Which solvable potential comes closest to a charge screened by a Gaussian cloud?

In the continuum in three dimensions, H = −½∇² + V(r) in atomic units, with V(r) = −erfc(0.25r)/r. With n radial nodes, bound the level (n = 0, ℓ = 0) by pointwise comparison with solvable potentials. Errors, in brackets, are relative to the binding energy.

Bounds are rounded outwards (lower ones down, upper ones up). Errors and the gap come from the printed numbers.

Let U be V plus the centrifugal term. If U − W ≥ c everywhere, min–max puts each level above c plus W's level, and U − W ≤ c puts it below. Each c is proved in interval arithmetic, for rounded parameters. Only some of the forms tried are listed. On each side the last is the best, leaving aside any that barely improves on a simpler one. Errors are measured from the middle of the node count's interval.

For n = 0, ℓ = 0, U = −erfc(0.25r)/r, and a validated node count gives −0.23415 < E < −0.23414.
- The Kratzer form, W = ½[s(s − 1)/r² − b/r], has the level ½[−b²/(2n + 2s)²]. With s = 0.88 and b = 1.51: W = −0.0528/r² − 0.755/r and U − W ≥ −0.0033, tightest at r ≈ 0.43 and ∞. Adding ½[−(1.51/1.76)²] ≈ −0.3680 gives E ≥ −0.372 (59%).
- The Eckart form, W = ½[s(s − 1)α²/sinh²(αr) − bα coth(αr)], has the level ½[−b²/(2n + 2s)² − α²(n + s)²] if b > 2α(n + s)². With α = 0.33, s = 1 and b = 2.05: W = −0.33825 coth(0.33r) and U − W ≥ 0.33825, tightest at r ≈ 1.0 and ∞. Adding ½[−(2.05/2)² − 0.33²] ≈ −0.57976 gives E ≥ −0.2416 (3.2%).
- Coulomb, with s = 1 and b = 1.98: W = −0.99/r and U − W ≤ 0.2664, tightest at r ≈ 0.96. Adding ½[−(1.98/2)²] ≈ −0.4901 gives E ≤ −0.223 (4.8%).
- Eckart, with α = 0.25, s = 1 and b = 2: W = −0.25 coth(0.25r) and U − W ≤ 0.30126, tightest at r ≈ 1.9. Adding ½[−(2/2)² − 0.25²] ≈ −0.53125 gives E ≤ −0.2299 (1.8%).
- From above, the search found no gain from moving s away from 1 in the Coulomb form.
The gap is 5.0%. This is how far the two best curves lie from U:
r | 0.29 | 0.68 | 1.4 | 2.5 | 4.1
probability inside r | 2% | 15% | 51% | 85% | 98%
Eckart, below | 0.0403 | 0.0031 | 0.0020 | 0.0101 | 0.0125
Eckart, above | 0.0136 | 0.0077 | 0.0013 | 0.0012 | 0.0133